³⁶Ar in the d5/2–s1/2–d3/2 shell model with pairing and quadrupole forces, spin 2

³⁶Ar is modelled as ten protons and ten neutrons outside an inert ¹⁶O core, in the finite basis of the orbits 0d5/2, 1s1/2 and 0d3/2 at ε = 0, 0.9 and 5.1 MeV. They interact only through isovector pairing of time-reversed states, with G = 0.8 MeV (so that a J = 0 pair in one orbit gains (j + ½)G), and the force −0.4 MeV·(r₁r₂/b²)² P₂(cos θ₁₂) between distinct nucleons, for oscillator orbitals of length b. Bound E, the lowest of the 143 levels with spin I = 2.

Bounds are rounded outwards (lower ones down, upper ones up). Gaps come from the printed numbers, and each set of other percentages is rounded to sum to 100%, counting any unlisted rest.

Diagonal elements of the interaction V, in MeV:
d5/2–d5/2, J = 0…5: −3.52, −0.74, −0.11, 0.46, 0.56, −0.40
d5/2–s1/2, J = 2, 3: 0.16, −0.80 (T = 0) and −0.16, 0.80 (T = 1)
d5/2–d3/2, J = 1…4: −0.87, 0.30, 0.43, −0.40 (T = 0) and −0.70, −0.08, 0.80, −0.16 (T = 1)
s1/2–s1/2, J = 0, 1: −0.80, 0
s1/2–d3/2, J = 1, 2: −0.80, −0.16 (T = 0) and 0.80, 0.16 (T = 1)
d3/2–d3/2, J = 0…3: −2.58, −0.20, 0.59, −0.20
Between J = 0 pairs in d5/2, s1/2, d3/2, V ≈ [−3.52, −2.77, −2.30; −2.77, −0.80, −2.26; −2.30, −2.26, −2.58].

Average over all determinants of protons (d5/2)⁶ (s1/2)² (d3/2)², neutrons (d5/2)⁶ (s1/2)² (d3/2)². Pair counts times means of the unrounded V, isospin 0 then 1, are 21·(−0.160) + 45·0.064 for d5/2–d5/2, 12·(−0.400) + 36·0.400 for d5/2–s1/2, 12·(−0.070) + 36·0.070 for d5/2–d3/2, 3·0 + 3·(−0.800) for s1/2–s1/2, 4·(−0.400) + 12·0.400 for s1/2–d3/2 and 2.5·(−0.196) + 3.5·0.060 for d3/2–d3/2. With Σε = 24, this centroid, taken without regard to spin, is 35.32.

H is the sum over 190 pairs of V + (ε₁ + ε₂)/19, whose lowest eigenvalues, with their (J, T), are at least −7.175 (0, 1), −2.454 (1, 0), −1.781 (3, 0) and −1.685 (2, 1). So E ≥ 190·(−7.175) ≥ −1363.25.

Minimizing ⟨H⟩ over two-body density matrices that obey necessary conditions gives a lower bound. Coupled to good angular momentum, the matrix has 63 entries, with ⟨I²⟩ = 6 (which fixes the spin only on average). D, Q and G require ⟨O†O⟩ ≥ 0 for O = aa, a†a† and a†a, and T1 and T2 require ⟨O†O + OO†⟩ ≥ 0 for a†a†a† and a†a†a, in blocks labelled by the rank and isospin of O. Where a row's optimum clearly violates a block not yet imposed, one is named.
conditions | blocks, largest size | E ≥ | gap | violated eigenvalue | time
D | 10, 5 | −852.04 | 11795% | G(1, 0): −24 | 40 ms
DQ | 20, 5 | 15.21 | 170% | G(1, 0): −0.47 | 80 ms
DG | 22, 8 | 11.00 | 226% | Q(1, 0): −0.19 | 0.1 s
DQG | 32, 8 | 23.12 | 64% | T2(3/2, 1/2): −0.064 | 0.1 s
+T1 | 45, 22 | 23.12 | 64% | T2(3/2, 1/2): −0.064 | 0.2 s
+T2 | 60, 66 | 25.08 | 37% | – | 2 s
From above, diagonalization (497 states, 0.2 s) gives 27.86. So 25.08 ≤ E ≤ 27.86 MeV, with the lower bound from the +T2 row, whose own certificate isn't printed. Gaps to that upper bound are shares of 7.46 MeV, the trial state's gain below the centroid.

In the trial state, the DQG certificate's squares make up its gap of 4.74 MeV (G 89%, Q 11%). Of its 12 G blocks, these matter most. Listed, from unrounded values, are the lowest eigenvalue at the DQ optimum, the MeV lost if the block is dropped, its squares' value in the trial state, and the main transitions in its leading square.
block | eigenvalue | loss | value | transitions
(1, 0) | −0.47 | 0.70 | 1.26 | 37% d3/2→d5/2, 33% d5/2→d5/2, 9% d3/2→d3/2
(3, 0) | −0.39 | 0.50 | 1.59 | 39% d3/2→d5/2, 37% d3/2→d3/2, 11% s1/2→d5/2
(2, 0) | −0.43 | 0.42 | 1.30 | 57% d3/2→d5/2, 13% d3/2→s1/2, 11% d5/2→d3/2
(0, 1) | −0.09 | 0.41 | <0.001 | 48% d5/2→d5/2, 35% d3/2→d3/2, 17% s1/2→s1/2

The orbits' occupations (uncertified), and the number of pairs in the fullest J = 0 isotriplet:
optimum | d5/2 | s1/2 | d3/2 | pairs
DQ | 10.50 | 3.07 | 6.43 | 6.32
DQG | 11.31 | 3.22 | 5.47 | 3.88
+T1 | 11.31 | 3.22 | 5.47 | 3.88
+T2 | 11.44 | 3.35 | 5.21 | 3.52
diagonalization | 11.63 | 3.17 | 5.21 | 3.03

The lowest level of each of these spins, with the same H, has these two lower bounds and upper bound:
I | DQG | +T2 | E ≤
0 | 21.97 | 23.84 | 24.14
2 | 23.12 | 25.08 | 27.86
4 | 26.47 | 28.76 | 32.52
6 | 33.29 | 34.91 | 38.59
8 | 44.01 | 44.07 | 44.08
Above the I = 0 level, I = 2 lies at 0.94 to 4.02, I = 4 lies at 4.62 to 8.68 and I = 6 lies at 10.77 to 14.75 MeV, and I = 8 lies above it too. A mixture of the I = 0 and 8 trial states has the same ⟨I²⟩ as I = 2 and an energy of at most 25.81, so no further positivity condition could lift that spin's bound above that energy.